The best order of 6 unequal ions in a linear harmonic trap

6 classical particles move on the x axis: 3 of kind A (charge q = 1, trap energy 2x²), 1 of kind B (charge q = 3, trap energy 1.5x²) and 2 of kind C (charge q = 4, trap energy 2x²). A pair at distance r adds qq′/r. Find the order in the ground state, and enclose its energy E₀.

Bounds, including the cost of other orders, are rounded outwards (lower ones down, upper ones up), and the closest rival's energy down and its slack up. Percentages come from the printed bounds.

Clusters first. Write each trap energy as kx²/2. The k total 23, so Lagrange's identity bounds the trap energy below by Σ_pairs kk′r²/46, and each pair can be minimized alone.
pair | number | energy | best r | minimum
AA | 3 | (8/23)r² + 1/r | 1.129 | 1.3291
AB | 3 | (6/23)r² + 3/r | 1.792 | 2.5118
AC | 6 | (8/23)r² + 4/r | 1.792 | 3.3491
BC | 2 | (6/23)r² + 12/r | 2.844 | 6.3294
CC | 1 | (8/23)r² + 16/r | 2.844 | 8.4392
So E₀ ≥ 52.71. The sum of a triple's three such pair energies has the minimum (certified as below) AAA 4.449 (×1), AAB 6.727 (×3), AAC 8.496 (×6), BAC 12.351 (×6), CAC 15.335 (×3), BCC 23.431 (×1). Each pair lies in 4 triples, and dividing the total by 4 gives E₀ ≥ 54.78. The 15 clusters of 4, divided by 6, give 57.19. The 6 clusters of 5, divided by 4, give 59.90.

In a fixed order each pair energy is convex in x′ − x, so it lies above its tangent at trial positions, a constant force qq′/r². The particles then decouple. With G the net force on one from the others, minimizing kx²/2 − Gx gives E ≥ E_trial − Σ (kx − G)²/(2k) for that whole order. Take BCAAAC at −2.51, −1.06, −0.16, 0.32, 0.82, 1.96. For each later particle, a row gives the distance, the pair energy and the force on that particle.
B₁ | 1.45, 8.27586, 5.707 | 2.35, 1.2766, 0.543 | 2.83, 1.06007, 0.375 | 3.33, 0.9009, 0.271 | 4.47, 2.68456, 0.601
C₂ | 0.9, 4.44444, 4.938 | 1.38, 2.89855, 2.1 | 1.88, 2.12766, 1.132 | 3.02, 5.29801, 1.754
A₃ | 0.48, 2.08333, 4.34 | 0.98, 1.02041, 1.041 | 2.12, 1.88679, 0.89
A₄ | 0.5, 2, 4 | 1.64, 2.43902, 1.487
A₅ | 1.14, 3.50877, 3.078
particle | G | kx | slack
B₁ | −7.497 | −7.53 | 0.00018
C₂ | −4.217 | −4.24 | 6.6×10⁻⁵
A₃ | −0.79 | −0.64 | 0.0028
A₄ | 1.328 | 1.28 | 0.00029
A₅ | 3.366 | 3.28 | 0.00092
C₆ | 7.81 | 7.84 | 0.00011
The rows' pair energies sum to 14.19799 + 14.76866 + 4.99053 + 4.43902 + 3.50877, and the trap adds 20.98135. The minimum for BCAAAC is therefore in [62.8819, 62.8864].

trial for BCAAAC | lower | upper | gap/E₀
equal spacing 0.9 from −2.35, matched to the equilibrium | 20 | 69 | 78%
equilibrium rounded to 0.1 | 62.70 | 62.94 | 0.38%
equilibrium rounded to 0.01 | 62.8819 | 62.8864 | 0.0072%
equilibrium rounded to 0.001 | 62.885848 | 62.885871 | 3.7×10⁻⁵%
Measured from the final upper bound, the cluster bounds leave 16%, 13%, 9.1% and 4.7%.

The closest rival, CAAABC, taken at −1.96, −0.83, −0.33, 0.14, 0.93, 2.29, has the unbalanced forces −0.028, 0.01, −0.174, 0.265, −0.176, 0.073, so it can't go below its energy less its slack, 63.453 − 0.019 = 63.434. Certifying all 30 orders (up to reflection) at their equilibria, in interval arithmetic, took 0.04 s. The table has the lowest 14 and the highest two.
rank | order | spacings | E, at least
1 | BCAAAC | 1.45, 0.90, 0.48, 0.50, 1.14 | 62.885866
2 | CAAABC | 1.13, 0.50, 0.48, 0.78, 1.37 | 63.452
3 | BAAACC | 1.10, 0.50, 0.48, 0.85, 1.50 | 64.18
4 | CAABAC | 1.13, 0.50, 0.70, 0.71, 1.14 | 65.00
5 | BACAAC | 1.12, 0.80, 0.81, 0.51, 1.14 | 65.16
6 | BAACAC | 1.10, 0.51, 0.79, 0.81, 1.16 | 65.56
7 | ACAACB | 0.78, 0.89, 0.50, 0.91, 1.44 | 68.63
8 | ACAABC | 0.78, 0.88, 0.49, 0.79, 1.36 | 69.19
9 | ABAACC | 0.69, 0.80, 0.49, 0.86, 1.49 | 69.63
10 | ACABAC | 0.77, 0.89, 0.73, 0.70, 1.13 | 71.05
11 | ACACAB | 0.77, 0.90, 0.83, 0.79, 1.11 | 71.29
12 | ABACAC | 0.68, 0.81, 0.80, 0.80, 1.15 | 71.34
13 | ABCAAC | 0.66, 1.15, 0.79, 0.50, 1.14 | 71.41
14 | ACBAAC | 0.75, 1.14, 0.69, 0.49, 1.13 | 71.48
29 | AACCBA | 0.50, 0.70, 1.21, 1.13, 0.64 | 81.47
30 | AABCCA | 0.50, 0.62, 1.08, 1.24, 0.73 | 81.66
The first equilibrium's energy is at most 62.885867. So 62.885866 ≤ E₀ ≤ 62.885867, and the ground state is BCAAAC. Any inequivalent order costs at least 0.56 more, about 0.89% of E₀.